Weighted cluster bounds for the site-dependent Hubbard model on the square lattice of plaquettes at n = 1/2

Spin-½ electrons move on an infinite two-dimensional lattice with sites A, B, C and D in each cell. Each cell's bonds, with the far end's cell offset in brackets, are of two types:
  α (in plaquettes): A–B, A–C, B–D, C–D, with t = 1
  β (between plaquettes): B–A(1,0), D–C(1,0), C–A(0,1), D–B(0,1), with t = 0.5
Each site has four bonds.

  H = −Σ_bonds t T_ij + Σ_sites U d_i,

with T_ij = Σ_σ (c†_iσ c_jσ + h.c.), n_i = n_i↑ + n_i↓ and d_i = n_i↑ n_i↓. Here U = 0 on A and D; U = 2 on B and C. There are n = 1/2 electrons per site, or 2 per cell, and e is the ground-state energy per site. How well do clusters of 2 to 8 sites, and stars, bound e from below?

Bounds are rounded outwards (lower ones down, upper ones up), and levels are rounded down unless marked “about”. Unless stated otherwise, gaps and percentages come from the printed numbers.

Single bonds. Sharing each site's terms equally among its bonds writes H − μ Σ n_i, with μ = −2, as a sum of two-site operators h.
  α, 4 per cell (1 = A, 2 = B): h = −T_12 + 0.5 d_2 + 0.5(n_1 + n_2). Its covalent and two ionic singlets form [[1, −√2, −√2], [−√2, 1, 0], [−√2, 0, 1.5]]. With N = 0 to 4 electrons the lowest levels are 0, −0.5, −0.8927, 1.75 − 0.25√17 ≥ 0.7192 and 2.5.
  β, 4 per cell (1 = B, 2 = A): h = −0.5 T_12 + 0.5 d_1 + 0.5(n_1 + n_2). Its covalent and two ionic singlets form [[1, −0.5√2, −0.5√2], [−0.5√2, 1.5, 0], [−0.5√2, 0, 1]]. The levels are 0, 0, 0.0931, 1.75 − 0.25√5 ≥ 1.1909 and 2.5.
A cell has ⟨Σ n_i⟩ = 2, so e ≥ [4 × (−0.8927) + 4 × (0) − 2 × 2]/4 = −1.8927.

Stars. Give each site its own terms, with μ = −0.8, and half of each of its bonds. Its neighbours then enter through a single orbital 2, with hopping ½√(Σt²).
  A and D: Σt² = 2 × 1² + 2 × 0.5², so h = −√0.625 T_12 + 0.8 n_1, with lowest levels 0, 0.4 − 0.05√314 ≥ −0.4861, 0.8 − 0.1√314 ≥ −0.9721, 1.2 − 0.05√314 ≥ 0.3139 and 1.6 for N = 0 to 4.
  B and C: Σt² = 2 × 1² + 2 × 0.5², so h = −√0.625 T_12 + 2 d_1 + 0.8 n_1, with lowest levels 0, 0.4 − 0.05√314 ≥ −0.4861, −0.8874, 2.2 − 0.05√1034 ≥ 0.5922 and 3.6 for N = 0 to 4.
So e ≥ [2 × (−0.9721) + 2 × (−0.8874) − 0.8 × 2]/4 ≥ −1.3298.

Upper bounds come from trial states. Uncorrelated sites, filled at random so as to minimize just the on-site terms, have energy 0. A Hartree–Fock state with no appreciable local spins and about equal densities on equivalent sites gives e ≤ −1.0079. Separate strips holding 7/8 of the bonds, in matrix-product states of bond dimension 120, give e ≤ −1.0021. A gap is the distance from a lower bound to −1.0079, relative to the energy 1.0079 gained over the uncorrelated sites.

Anderson's clusters. Averaging a ground state over the lattice's symmetries keeps its energy and gives equivalent terms equal means. The equivalent sites are A ~ D and B ~ C. So if a cluster operator h has the same total coefficient, for each type of term, as one cell of H − μ Σ n_i, then 4e − 2μ = ⟨h⟩, which is at least the lowest level λ of h over all sectors of particle number and Sᶻ. Each bound has its own best μ, and a cluster's means refer to a mixture of the lowest states of h with the right density. The table gives the lower bound on e when each total is shared equally, and when the shares are optimized. Sites are named by position, so B10 is site B of cell (1,0).
row | sites | shape | bonds | largest sector | equal weights | optimized | gap | seconds
(a) | B00 D00 A10 | path | 1α 1β | 9 | −1.5355 | −1.4552 | 44% | <0.1
(b) | B00 D00 A10 C10 | 4-ring | 2α 2β | 36 | −1.4516 | −1.4516 | 44% | <0.1
(c) | A00 B00 D00 A10 | star | 2α 1β | 36 | −1.4458 | −1.4458 | 43% | <0.1
(d) | A00 B00 C00 D00 A01 | 4-ring, one dangling site | 4α 1β | 100 | −1.3525 | −1.2891 | 28% | 0.1
(e) | B00 C00 D00 B01 C10 | star | 2α 2β | 100 | −1.4585 | −1.3909 | 38% | <0.1
(f) | A00 B00 C00 D00 A01 B01 | two 4-rings | 5α 2β | 400 | −1.2010 | −1.1610 | 15% | 0.4
(g) | A00 B00 C00 D00 B01 C10 | 4-ring, two dangling sites | 4α 2β | 400 | −1.2772 | −1.2399 | 23% | 0.2
(h) | A00 B00 C00 D00 A01 B01 C01 | two 4-rings, one dangling site | 6α 2β | 1225 | −1.2094 | −1.1550 | 15% | 1
(i) | A00 B00 C00 D00 A01 B01 C10 | two 4-rings, one dangling site | 5α 3β | 1225 | −1.1923 | −1.1301 | 12% | 1
(j) | A00 B00 C00 D00 A01 B01 C01 D01 | three 4-rings | 8α 2β | 4900 | −1.1648 | −1.1378 | 13% | 7
With equal weights (e) and (h) each lose to some smaller cluster. Optimized, (f) with 6 sites beats every equal-weight row. At equal size, optimized (c) beats (b) despite having fewer bonds.

Number the sites as listed, from 1. Row (a) has bonds α 12, β 13. Its optimized weights, at μ = −2.73, round to
  h = −4 T_12 − 2 T_13 + 4 d_1 + 3.67 n_2 + 1.79 n_3 + 5.46 n_1.
With 0, 1, 2, … electrons the lowest levels are about 0.00, −0.364, −0.358, 1.96, 4.28, 14.02, 25.84. The proved minimum gives e ≥ [−0.3638 − 2.73 × 2]/4 ≥ −1.4560. A separate certificate, not shown, has less rounded coefficients, and its own minimum over all particle numbers gives −1.4552.

Row (d) has bonds α 12 13 24 34, β 35. Its optimized weights, at μ = −1.03, round to
  h = −1.55(T_12 + T_24)/2 − 2.45(T_13 + T_34)/2 − 2 T_35 + 0.72 d_2 + 3.28 d_3 + 0.93(n_1 + n_4)/2 + 1.13 n_5 + 0.25 n_2 + 1.81 n_3.
The levels are about 0.00, −1.65, −3.098, −3.094, −2.94, −2.48, −2.01, −0.49, 1.21, 5.86, 12.24. The proved minimum gives e ≥ [−3.0980 − 1.03 × 2]/4 = −1.2895. A separate certificate with less rounded coefficients gives −1.2891.

Row (f) has bonds α 12 13 24 34 56, β 35 46. Its optimized weights, at μ = −0.94, round to
  h = −0.5 T_12 − 1.11 T_13 − 0.98 T_24 − 0.92 T_34 − 0.49 T_56 − 1.07 T_35 − 0.93 T_46 + 0.68 d_2 + 2.75 d_3 + 0.57 d_6 + 0.48 n_1 + 0.95 n_4 + 0.45 n_5 + 0.46 n_2 + 0.98 n_3 + 0.44 n_6.
The levels are about 0.00, −1.45, −2.760, −2.766, −2.762, −2.68, −2.58, −1.48, −0.25, 1.50, 3.42, 6.90, 11.52. The proved minimum gives e ≥ [−2.7663 − 0.94 × 2]/4 ≥ −1.1616. A separate certificate with less rounded coefficients gives −1.1610.

Row (i) has bonds α 12 13 24 34 56, β 35 46 47. In its certificate, at μ = −1.03, h is the sum over rows of the coefficient times the average of the operators.
operators | equal share | mean at equal shares (uncertified) | optimized coefficient, rounded
T_ij on α bonds, total −4:
  T_12 | 1/5 | 1.10 | −0.47
  T_13 | 1/5 | 0.68 | −1.03
  T_24 | 1/5 | 0.78 | −0.94
  T_34 | 1/5 | 1.02 | −1.2
  T_56 | 1/5 | 1.19 | −0.36
T_ij on β bonds, total −2:
  T_35 | 1/3 | 0.57 | −0.76
  T_46 | 1/3 | 0.64 | −0.72
  T_47 | 1/3 | 0.44 | −0.52
d_i on B and C, total 4:
  d_2 | 1/4 | 0.05 | 0.99
  d_3 | 1/4 | 0.04 | 2.76
  d_6 | 1/4 | 0.05 | 0.26
  d_7 | 1/4 | 0.001 | −0.01
n_i on A and D, total 2.06:
  n_1 | 1/3 | 0.55 | 0.46
  n_4 | 1/3 | 0.57 | 1.27
  n_5 | 1/3 | 0.60 | 0.33
n_i on B and C, total 2.06:
  n_2 | 1/4 | 0.56 | 0.4
  n_3 | 1/4 | 0.46 | 1.14
  n_6 | 1/4 | 0.59 | 0.34
  n_7 | 1/4 | 0.09 | 0.18
The levels are about 0.00, −1.29, −2.458, −2.463, −2.461, −2.458, −2.416, −2.03, −1.60, −0.68, 0.37, 1.94, 3.80, 7.46, 12.24. The proved minimum gives e ≥ [−2.4627 − 1.03 × 2]/4 ≥ −1.1307. A separate certificate with less rounded coefficients gives −1.1301. Equal weights let ⟨T_56⟩ exceed ⟨T_13⟩ by 0.51, and the optimum brings both to about 0.83.

Reweighting (i) gains 0.0622, or 34% of its gap at equal weights. By the unrounded bounds of separate runs, reweighting only n_i gives 54% of that gain, only T_ij gives 34% and only d_i gives 25%. Reweighting all but n_i gives 60%, all but T_ij gives 61% and all but d_i gives 88%.

The gap 0.1222 of (i) splits among the terms of H by the difference of their uncertified means:
term | coefficient per site | mean in the bound | in the best trial state | part of the gap
T_ij on α bonds | −1 | 0.830 | 0.928 | −0.098
T_ij on β bonds | −0.5 | 0.656 | 0.259 | 0.199
d_i on B and C | 1 | 0.028 | 0.049 | 0.021

Result: −1.1301 ≤ e ≤ −1.0079, a gap of 12%. The lower bound comes from the separate certificate for row (i).